Closed walks for free fermions on an infinite decorated chain of four sites per cell

Each site has one fermion mode, and the number of particles is free. H is the sum of h over all shifts of the site numbers by multiples of 4. Enclose the ground-state energy per cell, e₀, for
  (a) h = (−c₁†c₂ − 2c₁†c₃ − 2c₂†c₃ − 2c₃†c₄ − 2c₄†c₈ + h.c.)
  (b) h = (−c₁†c₂ − c₁†c₃ − c₂†c₃ + c₃†c₄ − c₄†c₈ + h.c.) + c₁†c₁ + c₂†c₂ − c₃†c₃ − c₄†c₄
  (c) h = (c₁†c₂ − c₁†c₃ − c₂†c₃ − c₃†c₄ + c₄†c₈ + h.c.)
  (d) h = (−c₁†c₂ − c₁†c₃ − c₂†c₃ − c₃†c₄ − c₄†c₈ + h.c.) + c₁†c₁ + c₂†c₂ + 2c₄†c₄

Bounds, including intermediate ones, are rounded outwards (lower ones down, upper ones up). Percentages come from the rounded numbers as printed.

(a) Let T be the one-particle matrix, with traces per cell. Filling its negative levels gives e₀ = (tr T − S)/2, with S = tr |T|. S is bounded through the traces of powers of T, which are sums over closed walks. Here tr T = 0. Applied to each site's unit vector, T, T² and T³ give the nonzero amplitudes (with × marking repeats)
  site 1 (and 2, in another order): {−2, −1}, {2, 4 ×2, 5}, {−26, −9, −8 ×3, −4}
  site 3: {−2 ×3}, {2 ×2, 4 ×2, 12}, {−40, −26 ×2, −8 ×5}
  site 4: {−2 ×3}, {4 ×6, 12}, {−40 ×3, −8 ×8, −4 ×2}
Their squared norms add up to tr T² = 2·5 + 12 + 12 = 34, tr T⁴ = 2·61 + 184 + 240 = 546 and tr T⁶ = 2·965 + 3272 + 5344 = 10546. By Hölder's inequality, √((tr T²)³/tr T⁴) ≤ S ≤ √(n tr T²) for n sites. That is √(34³/546) ≤ S ≤ √(4·34), or 8.4844 ≤ S ≤ 11.6620.

By the rows' sums of absolute values, every level has a size x between 0 and 6. Sum over the levels a polynomial that is nonnegative there, and whose only odd power is x:
  (2x − 5)²(6 − x)(x + 11) = −4x⁴ + 339x² − 1445x + 1650, so S ≤ (−4·546 + 339·34 + 1650·4)/1445 ≤ 11.0326
  (x² − 6x + 7)²(x² + 12x + 43) = x⁶ − 51x⁴ + 1191x² − 3024x + 2107, so S ≤ (10546 − 51·546 + 1191·34 + 2107·4)/3024 ≤ 10.4571
Finally, e₀ = −S/2.

Hence −5.2286 ≤ e₀ ≤ −4.2422, a gap of 23% of the upper bound's depth below the spectrum's mean (at 0). A grid of wavevectors gives −5.042 (uncertified).

(b) Here tr T = 0. Applied to each site's unit vector, T, T² and T³ give the nonzero amplitudes
  site 1 (and 2): {−1 ×2, 1}, {−1 ×2, 1, 3}, {−5, −4, 1 ×2, 2, 3}
  site 3: {−1 ×3, 1}, {−2, −1 ×2, 1 ×2, 4}, {−8, −4 ×2, −1 ×2, 1 ×2, 3 ×2, 8}
  site 4: {−1 ×3, 1}, {−2, −1 ×4, 1 ×2, 2 ×2, 4}, {−10, −8 ×2, −3 ×2, −1 ×2, 1 ×6, 2 ×2, 3 ×2, 8}
So tr T² = 2·3 + 4 + 4 = 14, tr T⁴ = 2·12 + 24 + 34 = 82 and tr T⁶ = 2·56 + 182 + 344 = 638. By Hölder's inequality, √(14³/82) ≤ S ≤ √(4·14), or 5.7847 ≤ S ≤ 7.4834.

Now x ≤ 4:
  (2x − 3)²(4 − x)(x + 7) = −4x⁴ + 139x² − 363x + 252, so S ≤ (−4·82 + 139·14 + 252·4)/363 = 2626/363 ≤ 7.2342
  (2x² − 9x + 8)²(4x² + 36x + 97) = 16x⁶ − 456x⁴ + 6033x² − 11664x + 6208, so S ≤ (16·638 − 456·82 + 6033·14 + 6208·4)/11664 ≤ 7.0397
  x(x − 2)²(4 − x)(x² + 8x + 18) = −x⁶ + 26x⁴ − 232x² + 288x, so S ≥ (638 − 26·82 + 232·14)/288 = 877/144 ≥ 6.0902
Finally, e₀ = −S/2.

Hence −3.5199 ≤ e₀ ≤ −3.0451, a gap of 16% of the upper bound's depth below the spectrum's mean (at 0). A grid of wavevectors gives −3.391.

(c) Here tr T = 0. Applied to each site's unit vector, T, T² and T³ give the nonzero amplitudes
  site 1 (and 2): {−1, 1}, {−1, 1 ×2, 2}, {−4, 1 ×3, 2, 3}
  site 3: {−1 ×3}, {−1 ×4, 3}, {−5, −4 ×2, −1 ×2, 1 ×2, 2}
  site 4: {−1, 1 ×2}, {−1 ×2, 1 ×4, 3}, {−5, −1 ×2, 1 ×8, 5 ×2}
So tr T² = 2·2 + 3 + 3 = 10, tr T⁴ = 2·7 + 13 + 15 = 42 and tr T⁶ = 2·32 + 65 + 85 = 214. By Hölder's inequality, √(10³/42) ≤ S ≤ √(4·10), or 4.8795 ≤ S ≤ 6.3246.

Now x ≤ 3:
  (2x − 3)²(3 − x)(x + 6) = −4x⁴ + 99x² − 243x + 162, so S ≤ (−4·42 + 99·10 + 162·4)/243 = 490/81 ≤ 6.0494
  (2x² − 7x + 5)²(4x² + 28x + 59) = 16x⁶ − 272x⁴ + 2211x² − 3430x + 1475, so S ≤ (16·214 − 272·42 + 2211·10 + 1475·4)/3430 = 2001/343 ≤ 5.8339
  x(x − 2)²(3 − x)(7x² + 49x + 100) = −7x⁶ + 131x⁴ − 1012x² + 1200x, so S ≥ (7·214 − 131·42 + 1012·10)/1200 = 1529/300 ≥ 5.0966
Finally, e₀ = −S/2.

Hence −2.9170 ≤ e₀ ≤ −2.5483, a gap of 14% of the upper bound's depth below the spectrum's mean (at 0). A grid of wavevectors gives −2.847.

(d) Here tr T = 4. Applied to each site's unit vector, T, T² and T³ give the nonzero amplitudes
  site 1 (and 2): {−1 ×2, 1}, {−1, 1, 3}, {−4, −3, −1 ×2, 2, 4}
  site 3: {−1 ×3}, {−2, 1 ×2, 3}, {−9, −3 ×2, −1 ×4, 2, 4 ×2}
  site 4: {−1 ×3, 2}, {−4 ×2, −2, 1 ×6, 7}, {−17 ×2, −9, −1 ×8, 2 ×2, 4 ×2, 6 ×2, 24}
So tr T² = 2·3 + 3 + 7 = 16, tr T⁴ = 2·11 + 15 + 91 = 128 and tr T⁶ = 2·47 + 139 + 1355 = 1588. By Hölder's inequality, √(16³/128) ≤ S ≤ √(4·16), or 5.6568 ≤ S ≤ 8.

Now x ≤ 5:
  (x − 2)²(5 − x)(x + 9) = −x⁴ + 57x² − 196x + 180, so S ≤ (−128 + 57·16 + 180·4)/196 = 376/49 ≤ 7.6735
  (x² − 5x + 5)²(x² + 10x + 30) = x⁶ − 35x⁴ + 575x² − 1250x + 750, so S ≤ (1588 − 35·128 + 575·16 + 750·4)/1250 = 7.4464
  x(2x − 5)²(5 − x)(8x² + 80x + 225) = −32x⁶ + 1300x⁴ − 18125x² + 28125x, so S ≥ (32·1588 − 1300·128 + 18125·16)/28125 ≥ 6.2014
Finally, e₀ = (4 − S)/2.

Hence −1.7232 ≤ e₀ ≤ −1.1007, a gap of 20% of the upper bound's depth below the spectrum's mean (at 2). A grid of wavevectors gives −1.589.